Choosing moments to bound the energy of a seven-site cluster with 11 bonds in the attractive Hubbard model

The seven sites have one orbital each, and the 11 bonds are 1–2–…–7, 1–6, 2–6, 2–7, 3–5 and 3–7. The Hamiltonian is H = −t Σ hᵢⱼ + U Σ nᵢ↑nᵢ↓, where hᵢⱼ = Σσ (c†ᵢσ cⱼσ + h.c.) hops along a bond. Here t = 1 and U = −6, so energies are in units of t.

E₀ is the lowest energy of this finite lattice model with six electrons. Which of 10 families of constraints raise a lower bound on it most?

Bounds are rounded outwards (lower ones down, upper ones up), and in the table of candidates, shares between 1.5% and 2% are rounded down. Unless stated otherwise, gaps and percentages come from the printed numbers.

The one-electron levels are −3.325, −1.467, −0.381, 0.275, 1.141, 1.551 and 2.205, so six free electrons close a shell below a gap of 0.656, at a total of −10.35. With the interaction, the best determinant found gives E₀ ≤ −20.9723, and a Lanczos vector of spin 0 over 1225 determinants gives E₀ ≤ −22.1145. Their difference, 1.1422, serves as the correlation energy.

A ground state makes the matrix ⟨A†B⟩ positive semidefinite for A, B in any list of operators, and has ⟨A†(Σnᵢ − 6)⟩ = 0, so the least ⟨H⟩ under these conditions is a lower bound. The first list has 1, cᵢσ, nᵢ, nᵢ↑nᵢ↓, cᵢ↑cᵢ↓, the spins Sᵢ and their adjoints. Averaging over spin rotations leaves 161 unknown moments, and the bound is −28.3464, which up to rounding is the free value plus U for three pairs. No state has the optimal moments found. They make site 6 empty, single and double with probabilities p₀ = 0.586, p₁ = 0.000 and p₂ = 0.414, for which Cauchy–Schwarz limits √(⟨h₁₆⟩² + ⟨h₂₆⟩² + ⟨h₅₆⟩² + ⟨h₆₇⟩²) to √(8p₁)(√p₀ + √p₂) = 0.00, yet they have √(1.594² + 0.865² + 0.736² + 0.093²) = 1.96.

At site 5 the equations of motion are
  [c₅↑, H] = −c₃↑ − c₄↑ − c₆↑ − 6n₅↓c₅↑,
  [n₅↓c₅↑, H] = −6n₅↓c₅↑ − (n₅↓c₃↑ − S⁻₅c₃↓ + c†₃↓c₅↑c₅↓) − (n₅↓c₄↑ − S⁻₅c₄↓ + c†₄↓c₅↑c₅↓) − (n₅↓c₆↑ − S⁻₅c₆↓ + c†₆↓c₅↑c₅↓).
They suggest some of these 10 candidates, each taken together with adjoints, spin-rotated images and i ↔ j:
- Hubbard operators: nᵢ↓cᵢ↑ on the 7 sites
- hops: Σσ c†ᵢσ cⱼσ on the 11 bonds
- spin-flip hops: c†ᵢ↑cⱼ↓ on the 11 bonds
- spin-dressed electrons: Sᶻᵢcⱼ↑ + S⁻ᵢcⱼ↓ on the 11 bonds
- pair-dressed holes: c†ⱼ↓cᵢ↑cᵢ↓ on the 11 bonds
- spin-dressed Hubbard operators: Sᶻᵢ(nⱼ↓ − ½)cⱼ↑ + S⁻ᵢ(nⱼ↑ − ½)cⱼ↓ on the 11 bonds
- distant spin dressings: Sᶻᵢcₖ↑ + S⁻ᵢcₖ↓ on the 9 pairs i, k two bonds apart
- distant pair dressings: c†ₖ↓cᵢ↑cᵢ↓ on the 9 pairs i, k two bonds apart
- two-site density matrices: ρ ⪰ 0 on the 11 bonds
- stationarity conditions: ⟨[H, A†B]⟩ = 0, true of any eigenstate, for A and B of the form cᵢ↑ or nᵢ↓cᵢ↑

Each round tries every candidate left. The table gives the share of the remaining gap that it closes, and the best is kept. A row ends when its family is kept. We stop after six rounds. Figures for sets whose bounds aren't printed use unrounded values.

candidate | round 1 | round 2 | round 3 | round 4 | round 5 | round 6
Hubbard operators | 86%
hops | 56% | 0% | 11% | 19% | 18%
spin-flip hops | 61% | 0% | 1% | 0.5% | 0.2% | 1%
spin-dressed electrons | 64% | 14% | 28%
pair-dressed holes | 0% | 16%
spin-dressed Hubbard operators | 24% | 12% | 12% | 13% | 16% | 12%
distant spin dressings | 12% | 8% | 14% | 14% | 15% | 13%
distant pair dressings | 0% | 12% | 18% | 23%
two-site density matrices | 52% | 1% | 1.7% | 1% | 1% | 1%
stationarity conditions | 0% | 1% | 0.4% | 10% | 8% | 5%

round | added | moments | largest block | seconds for the kept set | E₀ ≥ | gap/correlation energy
1 | Hubbard operators | 224 | 14 | 0.06 | −22.9749 | 75%
2 | pair-dressed holes | 612 | 36 | 0.4 | −22.8367 | 63%
3 | spin-dressed electrons | 1220 | 58 | 1.1 | −22.6317 | 45%
4 | distant pair dressings | 1907 | 76 | 4.4 | −22.5151 | 35%
5 | hops | 1973 | 76 | 3.8 | −22.4426 | 29%
6 | distant spin dressings | 2480 | 94 | 6.3 | −22.4012 | 25%

The pair-dressed holes work together with the Hubbard operators: they raise the bound by under 0.001 in round 1, but by 0.1382 in round 2. Once the Hubbard operators are in, the gain from spin-dressed electrons falls from 3.969 to 0.117. Leaving one family out of the final set multiplies its gap by 2.2 (Hubbard operators), 1.96 (pair-dressed holes), 1.59 (spin-dressed electrons), 1.25 (distant pair dressings), 1.19 (hops) and 1.14 (distant spin dressings).

Here are some uncertified moments of the optima found, beside the trial state's. Spin correlations are left out where the energy needn't fix them yet.

moment | round 1 | round 2 | round 6 | trial state
⟨n₁⟩ | 0.897 | 0.907 | 0.946 | 1.050
⟨n₂⟩ | 0.783 | 0.749 | 0.707 | 0.649
⟨n₃⟩ | 0.865 | 0.898 | 0.858 | 0.798
⟨n₄⟩ | 0.859 | 0.822 | 0.830 | 0.766
⟨n₅⟩ | 0.935 | 0.939 | 0.957 | 0.984
⟨n₆⟩ | 0.848 | 0.856 | 0.844 | 0.772
⟨n₇⟩ | 0.812 | 0.828 | 0.858 | 0.981
⟨n₁↑n₁↓⟩ | 0.400 | 0.401 | 0.418 | 0.467
⟨n₂↑n₂↓⟩ | 0.307 | 0.289 | 0.270 | 0.236
⟨n₃↑n₃↓⟩ | 0.346 | 0.367 | 0.346 | 0.310
⟨n₄↑n₄↓⟩ | 0.372 | 0.350 | 0.355 | 0.318
⟨n₅↑n₅↓⟩ | 0.399 | 0.400 | 0.410 | 0.419
⟨n₆↑n₆↓⟩ | 0.343 | 0.348 | 0.343 | 0.306
⟨n₇↑n₇↓⟩ | 0.345 | 0.351 | 0.363 | 0.417
⟨h₁₂⟩ | 0.744 | 0.738 | 0.663 | 0.623
⟨h₁₆⟩ | 0.804 | 0.801 | 0.814 | 0.871
⟨h₂₃⟩ | 0.607 | 0.587 | 0.560 | 0.521
⟨h₂₆⟩ | 0.685 | 0.656 | 0.612 | 0.607
⟨h₂₇⟩ | 0.769 | 0.780 | 0.768 | 0.807
⟨h₃₄⟩ | 0.820 | 0.789 | 0.738 | 0.681
⟨h₃₅⟩ | 0.668 | 0.639 | 0.573 | 0.583
⟨S₁·S₂⟩ | – | – | −0.031 | −0.031
⟨S₁·S₆⟩ | – | – | −0.041 | −0.046
⟨S₂·S₃⟩ | – | – | −0.024 | −0.024
⟨S₂·S₆⟩ | – | – | −0.027 | −0.029
⟨S₂·S₇⟩ | – | – | −0.038 | −0.043
⟨S₃·S₄⟩ | – | – | −0.036 | −0.035

With the multipliers checked in interval arithmetic, the families kept give −22.4012 ≤ E₀ ≤ −22.1145. For other values of U, here is the bracket with the first list and Hubbard operators, and the share of it that one more family closes.

U | −8 | −2 | 1 | 2 | 4 | 8 | 16
E₀ ≤ | −27.249 | −13.435 | −9.167 | −8.214 | −6.851 | −5.406 | −4.322
E₀ ≥ | −28.138 | −13.772 | −9.285 | −8.552 | −7.547 | −6.410 | −5.407
hops | 0% | 0% | 0% | 0% | 0% | 0% | 0%
spin-flip hops | 0% | 0% | 0% | 0% | 0% | 0% | 0%
spin-dressed electrons | 11% | 32% | 67% | 67% | 64% | 62% | 61%
pair-dressed holes | 16% | 21% | 21% | 13% | 8% | 7% | 5%
spin-dressed Hubbard operators | 10% | 15% | 17% | 17% | 19% | 25% | 34%
distant spin dressings | 5% | 25% | 45% | 41% | 38% | 39% | 40%
distant pair dressings | 10% | 20% | 21% | 16% | 11% | 9% | 7%
two-site density matrices | 2% | 1% | 0% | 1% | 4% | 13% | 27%
stationarity conditions | 1% | 0.2% | 0.1% | 0.1% | 0.4% | 1% | 1%